Weighted clusters for a compass–Heisenberg-type model on a four-coordinated trigonal net, K = (−1, −1), J = −0.2

Spins 1/2 with Pauli matrices σ = (X, Y, Z) sit on an infinite four-coordinated trigonal net. Its 3D cell has six sites (A1 to A6), and A5(1,0,0) is A5 shifted by (1,0,0) cells. Each cell's twelve bonds form two symmetry classes:
class 1, K₁ = −1: x-bonds A1–A2, A1–A5, A2–A5(1,0,0); y-bonds A3–A4, A3–A6(1,0,0), A4–A6 (making chains)
class 2, K₂ = −1: z-bonds A1–A3, A1–A3(0,0,1), A2–A4(0,1,0), A2–A4(1,0,1), A5–A6, A5–A6(0,1,0) (making chains)
H = Σ K σᵞᵢσᵞⱼ + J Σ σᵢ·σⱼ counts each bond once, with J = −0.2. Here γ is the bond's own axis. Bound the ground-state energy per site, e.

Bounds are rounded outwards (lower ones down, upper ones up). Unless stated otherwise, gaps and percentages come from the printed numbers.

Let k₁, k₂ be the means of ⟨σᵞσᵞ⟩ over each class and c₁, c₂ those of ⟨σ·σ⟩ over each class. Then e = −k₁ − k₂ − 0.2 c₁ − 0.2 c₂. A symmetry that permutes the bonds' axes permutes X, Y and Z with them, by a rotation that includes time reversal if the permutation is odd. One bond is diagonal in Bell states, with levels 1.6, 0.8, −1.2, −1.2. Term by term, e ≥ −2 × 1.2 = −2.4000.

Any state bounds e from above. These repeat a unit along the given cell vectors, perhaps with commuting or disjoint gates on top, so that interval arithmetic can evaluate them on the infinite lattice.
optimized unit | repeated by | e ≤
six unentangled spins | (1,0,0) (0,1,0) (0,0,1) | −1.4 + 10⁻⁶
six spins with 12 commuting gates exp(−iθSᶻSᶻ), one a bond, in local axes | (1,0,0) (0,1,0) (0,0,1) | −1.4942
one 15-site and one 9-site cluster | (2,−1,1) (1,1,0) (1,0,−1) | −1.4753
one 16-site and one 8-site cluster joined by six 4-site gates | (1,1,−1) (1,−1,1) (1,−1,−1) | −1.4959

For Anderson's cluster bound, spread one cell's total couplings, −6 for k₁, −6 for k₂, −1.2 for c₁ and −1.2 for c₂, over the matching terms in a cluster, to make an operator W. Averaged over its symmetry copies, ⟨W⟩ = 6e in the ground state, so e ≥ λ/6 for its lowest eigenvalue λ. The weights can be tuned, and other terms added with weights that cancel over equivalent places, since neither changes that average. These are five of 38 clusters tried with tuned weights, each the best trade-off of bound and simplicity in its size range, except IV, picked as a weaker contrast:
I, A1 with two of its four neighbours and two further sites: A1, A2, A5, A4(0,1,0), A6(0,1,0)
II, a class-1 bond with four of its six neighbours and two further sites: A1, A2, A5, A5(1,0,0), A3, A4(0,1,0), A6(1,0,0), A6(0,1,0)
III, A1 with its four neighbours and six further sites: A1, A2, A5, A3, A3(0,0,1), A2(−1,0,0), A5(1,0,0), A4(0,0,1), A6(1,0,0), A4(0,1,0), A6(0,1,0)
IV, a pentagon with six of its ten neighbours: A1, A3, A4, A6, A5, A2, A2(−1,0,0), A2(0,−1,0), A2(−1,0,−1), A3(−1,0,0), A6(1,0,0)
V, a class-1 bond with its six neighbours and five further sites: A1, A2, A3(0,0,1), A4(1,0,1), A6(1,0,1), A5, A5(1,0,0), A3, A4(0,1,0), A6(1,0,0), A6(0,1,0), A4, A3(0,1,0)

The table has certified lower bounds on e, with the number of free weights in brackets. The gap is from a row's best bound to the best trial state's energy, relative to that energy's magnitude, 1.4959.
cluster | sites | bonds by class | equal weights | tuned weights | added pair terms | added four-site terms | gap | seconds
I | 5 | 3+2 | −1.6782 | −1.6499 (2) | −1.6371 (5) | none free | 9.4% | <0.1
II | 8 | 5+4 | −1.6227 | −1.6003 (6) | −1.5874 (23) | not run | 6.1% | 0.4
III | 11 | 7+6 | −1.5778 | −1.5582 (10) | −1.5364 (49) | not run | 2.7% | 9
IV | 11 | 7+4 | −1.7138 | −1.5866 (8) | −1.5668 (49) | not run | 4.7% | 14
V | 13 | 9+6 | −1.5921 | −1.5417 (12) | −1.5247 (78)* | not run | 1.9% | 69
A * marks a search that stopped early. On V, tuned weights close 52% of the gap from −1.5921 and added pair terms 18%.

Number the sites of V from 1 to 13. Each row's terms share its weight evenly.
for | terms | equal weight | mean in a ground state of that W | tuned weight
k₁ | 1–2 | −2/3 | 0.293 | −1.6
k₁ | 1–6, 2–7 | −4/3 | 0.325 | −1.8
k₁ | 3–5, 4–5 | −4/3 | 0.589 | −0.6
k₁ | 8–10, 9–11 | −4/3 | 0.428 | −1.2
k₁ | 8–12, 9–13 | −4/3 | 0.629 | −0.8
k₂ | 1–3, 2–4 | −2 | 0.761 | −1.8
k₂ | 1–8, 2–9 | −2 | 0.707 | −3.3
k₂ | 6–11, 7–10 | −2 | 0.845 | −0.9
c₁ | 1–2 | −2/15 | 0.905 | −0.6
c₁ | 1–6, 2–7 | −4/15 | 0.940 | −0.5
c₁ | 3–5, 4–5 | −4/15 | 0.924 | −0.2
c₁ | 8–10, 9–11 | −4/15 | 0.916 | 0.2
c₁ | 8–12, 9–13 | −4/15 | 0.976 | −0.1
c₂ | 1–3, 2–4 | −0.4 | 0.809 | −0.3
c₂ | 1–8, 2–9 | −0.4 | 0.758 | −0.6
c₂ | 6–11, 7–10 | −0.4 | 0.881 | −0.3
Equal weights let k₁ be 0.293 on 1–2 but 0.629 on the equivalent 8–12. Tuning gives these two terms the weights −1.6 and −0.40, and both means become 0.386 in a mixture of the tuned W's lowest states. With these rounded weights, interval Cholesky factorization proves W ≥ −9.2507, so e ≥ −1.5418. The table's −1.5417 comes from a separate certificate, with the weights tuned to seven decimals.

That optimum still tells apart operators that the lattice makes equivalent. Added terms equalize the sets (a), (b) and (c) in turn, each the best of up to four tried, using seven of the 66 further free weights.
set | added terms | mean just before its turn | weight
(a) | X₁X₇, X₂X₆ | 0.311 | 0.12
(a) | Y₃Y₄ | 0.210 | −0.33
(a) | Y₁₀Y₁₂, Y₁₁Y₁₃ | 0.401 | 0.21
(b) | Z₁Z₇, Z₂Z₆ | 0.744 | −0.38
(b) | Z₃Z₄ | 0.845 | 0.41
(b) | Z₁₀Z₁₂, Z₁₁Z₁₃ | 0.779 | −0.03
(c) | Y₁Y₄, Y₂Y₃ | −0.004 | −0.05
(c) | X₁X₁₀, X₂X₁₁ | 0.016 | 0
(c) | Y₆Y₈, Y₇Y₉ | −0.034 | −0.12
(c) | X₇X₈, X₆X₉ | 0.035 | 0.17
The 16 earlier weights are now −1.71, −2.02, −0.14, −1.21, −0.92, −2.11, −3.45, −0.44, −1.26, −0.08, −0.04, 0.3, −0.12, −0.2, −0.84, −0.16. With this rounding, W ≥ −9.1920, so e ≥ −1.5320, a gain of 0.0098. With unrounded weights, the three steps bring 47.7%, 42.6% and 9.7% of the gain. The table's −1.5247 comes from a separate certificate, with all 78 free weights tuned to seven decimals.

The best lower bound is the table's entry for V with added pair terms, whose certificate isn't printed. So −1.5247 ≤ e ≤ −1.4959, which is 0.0959 to 0.1247 below the unentangled state's −1.4. Diagonalizing 12 sites with periods (1,0,1) (1,−1,0) (0,1,−1) gives an uncertified −1.5101.
uncertified mean | optimum of cluster V | best trial state | difference × coefficient in e
k₁ | 0.3612 | 0.1946 | 0.1666
k₂ | 0.8061 | 0.9227 | −0.1166
c₁ | 0.9536 | 0.9677 | −0.0028
c₂ | 0.8309 | 0.9254 | −0.0189
The last column adds up to 0.0283, which differs from cluster V's gap of 0.0288 as its optimum's means are only approximate.

Retuning cluster III, without added terms, at other values of J gives these bounds, beside its uncertified means:
J | e ≥ | k₁ | k₂ | c₁ | c₂
−0.8 | −2.6964 | 0.22 | 0.92 | 0.99 | 0.95
−0.6 | −2.3094 | 0.25 | 0.90 | 0.99 | 0.94
−0.4 | −1.9276 | 0.30 | 0.87 | 0.98 | 0.91
0 | −1.2414 | 0.62 | 0.62 | 0.62 | 0.62
0.2 | −1.0314 | 0.59 | 0.63 | 0.44 | 0.49
0.6 | −1.0382 | 0.11 | −0.18 | −0.60 | −1.24
Used as a trial state at another J, the original ground state has energy e + (c₁ + c₂)(J + 0.2), which can't be below that row's bound. Since e ≤ −1.4959, J = 0 gives c₁ + c₂ ≥ (−1.2414 + 1.4959)/0.2 ≥ 1.272.